Ranking 4 shapes of H₇⁶⁺

Shape I: Sites 1–7 are fixed at (0,2,1), (1,1,0), (1,3,0), (2,0,1), (2,2,1), (3,1,0) and (3,3,2), in units of 2.2/√3.
Shape II: Sites 1–7 are fixed at (0,0,1), (1,1,0), (1,1,2), (2,2,1), (3,1,2), (3,3,2) and (4,2,3), in units of 2.2/√3.
Shape III: Sites 1–7 are fixed at (0,0,1), (0,0,3), (0,2,1), (1,1,0), (1,1,2), (2,0,1) and (2,2,3), in units of 2.2/√3.
Shape IV: Sites 1–7 are fixed at (0,2,1), (1,3,0), (2,0,1), (2,2,1), (3,1,0), (3,3,0) and (3,3,2), in units of 2.2/√3.
Each site holds a proton. An electron in ℝ³ has H = −½Δ − Σ Zᵢ/rᵢ in atomic units, Zᵢ being the 7 charges and rᵢ its distances to them. How do I, II, III and IV rank by the ground energy E, and by E + U with the nuclear repulsion U?

Bounds are rounded outwards (lower ones down, upper ones up). Differences and the percentage come from the printed bounds.

First, each one's point group, its repulsion, and the upper bound from an atomic orbital exp(−Zᵢrᵢ) on the best site:
I (Cs): U = 8/2.2 + 4/√(19.36/3) + 4/√(38.72/3) + 4/√(53.24/3) + 1/4.4 is in [7.5011, 7.5012]. Site 5 feels the potential 4/2.2 + 2/2.54 ≈ 2.61, and gives E ≤ −3.01.
II (C₂): U = 8/2.2 + 3/√(19.36/3) + 4/√(38.72/3) + 2/√(53.24/3) + 1/4.4 + 2/√(91.96/3) + 1/√38.72 is in [7.1546, 7.1547]. Site 4 feels the potential 4/2.2 + 2/3.59 ≈ 2.38, and gives E ≤ −2.80.
III (Cs): U = 8/2.2 + 4/√(19.36/3) + 6/√(38.72/3) + 2/√(53.24/3) + 1/4.4 is in [7.5830, 7.5831]. Site 5 feels the potential 5/2.2 + 1/2.54 ≈ 2.67, and gives E ≤ −3.06.
IV (Cs): U = 6/2.2 + 5/√(19.36/3) + 4/√(38.72/3) + 6/√(53.24/3) is in [7.2331, 7.2332]. Site 4 feels the potential 4/2.2 + 2/2.54 ≈ 2.61, and gives E ≤ −3.01.

By Lieb's monotonicity theorem, E can't fall if none of the 21 distances shrinks. No matching of equal nuclei does that for any two of I, II, III and IV.

Write E = −k²/2. Relative to −½Δ + k²/2, each k/rᵢ has the eigenvalue 1/n on the nth shell of Sturmians (hydrogen orbitals with exponent k) about its site. Raising these to 1/(N+1) past shell N can only strengthen the attraction, and dropping them only weaken it, so finite matrices enclose E (Birman–Schwinger). The table has these enclosures, and how many of the 6 pairs they order.
N | I | II | III | IV | by E | by E+U | time
2 | [−4.58, −1.82] | [−4.57, −1.70] | [−4.59, −1.85] | [−4.57, −1.73] | 0 | 0 | 90 ms
4 | [−3.32, −2.88] | [−3.19, −2.62] | [−3.35, −2.94] | [−3.23, −2.78] | 0 | 0 | 0.1 s
6 | [−3.241, −3.185] | [−3.07, −2.96] | [−3.285, −3.234] | [−3.160, −3.110] | 5 | 4 | 0.3 s
8 | [−3.230, −3.209] | [−3.051, −3.023] | [−3.274, −3.255] | [−3.149, −3.129] | 6 | 5 | 1.1 s
10 | [−3.226, −3.215] | [−3.047, −3.033] | [−3.2707, −3.2612] | [−3.146, −3.134] | 6 | 6 | 5.2 s

With the best bounds above, the differences in E are I − III in [0.035, 0.056], IV − I in [0.069, 0.092] and II − IV in [0.087, 0.113]. So III < I < IV < II. The widest enclosure is 6.5% of the least difference between III and II, 0.2142. The differences in E + U are II − IV in [0.008, 0.035], I − II in [0.153, 0.179] and III − I in [0.026, 0.047]. So IV < II < I < III. IV beats II although its nuclei repel more.